Ising complete graph of seven spins with a mode that stretches one bond and shortens another

With Pauli matrices X, Y, Z, and no cut-off on the quanta, whose energy is the unit,
H = h + a†a + gV(a + a†), g = 0.6,
h = 0.5(X₁ + X₂ + X₃ + X₄ + X₅ + X₆ + X₇) + 0.25(Z₁Z₂ + Z₁Z₃ + Z₁Z₄ + Z₁Z₅ + Z₁Z₆ + Z₁Z₇ + Z₂Z₃ + Z₂Z₄ + Z₂Z₅ + Z₂Z₆ + Z₂Z₇ + Z₃Z₄ + Z₃Z₅ + Z₃Z₆ + Z₃Z₇ + Z₄Z₅ + Z₄Z₆ + Z₄Z₇ + Z₅Z₆ + Z₅Z₇ + Z₆Z₇),
V = Z₁Z₃ − Z₃Z₅.
Enclose the lowest energy E.

Bounds are rounded outwards (lower ones down, upper ones up). Gaps come from the printed numbers.

h has the lowest level −3.8075. With |A|² = A†A, dropping |a + gV|² leaves h − 0.36V² ≥ −4.822, where
V² = 2 − 2Z₁Z₅.
The bound ignores the commutators
C = [h, V] = −i(Y₁Z₃ + Z₁Y₃ − Y₃Z₅ − Z₃Y₅),
D = [V, C] = −2(X₁ + X₅) − 4X₃ + 4Z₁X₃Z₅,
C†C = 4 + 2(X₁X₃ − Y₁Y₅ − Z₁Z₅ + X₃X₅).

Eigenstates have ⟨[H, Va]⟩ = ⟨(C − V)a − gV²⟩ = 0. Adding cg times this and its adjoint turns the square into |a + g(1 − c)V − gcC|², and leaves h − g²[(1 + c²)V² − c(1 − c)D + c²C†C]. Its lowest level, a lower bound on E for any c, is at least −4.481 at c = 0.15, −4.439 at 0.2, −4.432 at 0.25, −4.460 at 0.3 and −4.770 at 0.4 (near the best of eleven values tried, 50 ms in all). For c = 0.25 the operator is
h − 0.3825V² + 0.0675D − 0.0225C†C = −0.855 + 0.365(X₁ + X₅) + 0.5(X₂ + X₄ + X₆ + X₇) + 0.23X₃ + 0.25(Z₁Z₂ + Z₁Z₃ + Z₁Z₄ + Z₁Z₆ + Z₁Z₇ + Z₂Z₃ + Z₂Z₄ + Z₂Z₅ + Z₂Z₆ + Z₂Z₇ + Z₃Z₄ + Z₃Z₅ + Z₃Z₆ + Z₃Z₇ + Z₄Z₅ + Z₄Z₆ + Z₄Z₇ + Z₅Z₆ + Z₅Z₇ + Z₆Z₇) − 0.045(X₁X₃ − Y₁Y₅ + X₃X₅) + 1.06Z₁Z₅ + 0.27Z₁X₃Z₅.

The adiabatic bound works with the coordinate q = (a + a†)/2 instead. The zero-point energy of an oscillator of frequency κ gives a†a ≥ (1 − κ²)q² − (1 − κ)/2, and what is left can be minimized at each q. The lowest level of h + 1.2qV is concave in q, so it lies above its chords, and its slope is at most 2.4 in size. At q = 0, ±0.2, …, ±1.4 it is at least −3.808, −3.877, −4.075, −4.376, −4.744, −5.151, −5.582, −6.026. With κ = 0.2 the worst piece is −2.996 − 2.155q + 0.96q² − 0.4, at q ≈ 1.122, so E ≥ −4.606. A finer and wider grid gives −4.603 at κ = 0.2, and a coherent state at q = 1.05 gives E ≤ −4.154.

Ritz gives −4.088 with 1 quantum, −4.207 with 2, −4.292 with 4 and −4.304336 with 8. From below, E ≥ x if every 128×128 pivot Fₙ = h + n − x − (n + 1)g²VFₙ₊₁⁻¹V is positive, where a completed square shows Fₙ ≥ n/2 for large n. With that and Ritz at 20 quanta, E is in [−4.3043600, −4.3043599] (0.3 s). Relative to the shift from h's level (≈ 0.497) the gaps are 104% (square), 26% (commutator) and 60% (adiabatic).

uncertified means | h | V² | D | C†C
lowest level at c = 0 | −3.63 | 3.30 | 9.30 | 6.85
at c = 0.25 | −3.64 | 3.24 | 8.93 | 6.85
Ritz state, with ⟨a†a⟩ ≈ 0.68 | −3.29 | 3.29 | 5.26 | 7.20

As g varies, with the lower bounds on the left:
g | square | commutator (c) | adiabatic (κ) | E | coherent state
0.15 | −3.858 | −3.838 (0.25) | −3.838 (0.94) | [−3.826, −3.825] | −3.807
0.3 | −4.021 | −3.933 (0.25) | −3.933 (0.75) | [−3.886, −3.885] | −3.807
0.45 | −4.329 | −4.118 (0.25) | −4.141 (0.45) | [−4.017, −4.016] | −3.807
0.6 | −4.822 | −4.432 (0.25) | −4.603 (0.2) | [−4.305, −4.304] | −4.154
0.9 | −6.429 | −5.952 (0.1) | −6.288 (0.1) | [−5.819, −5.818] | −5.805
1.2 | −8.849 | −8.371 (0.05) | −8.770 (0.05) | [−8.283, −8.282] | −8.279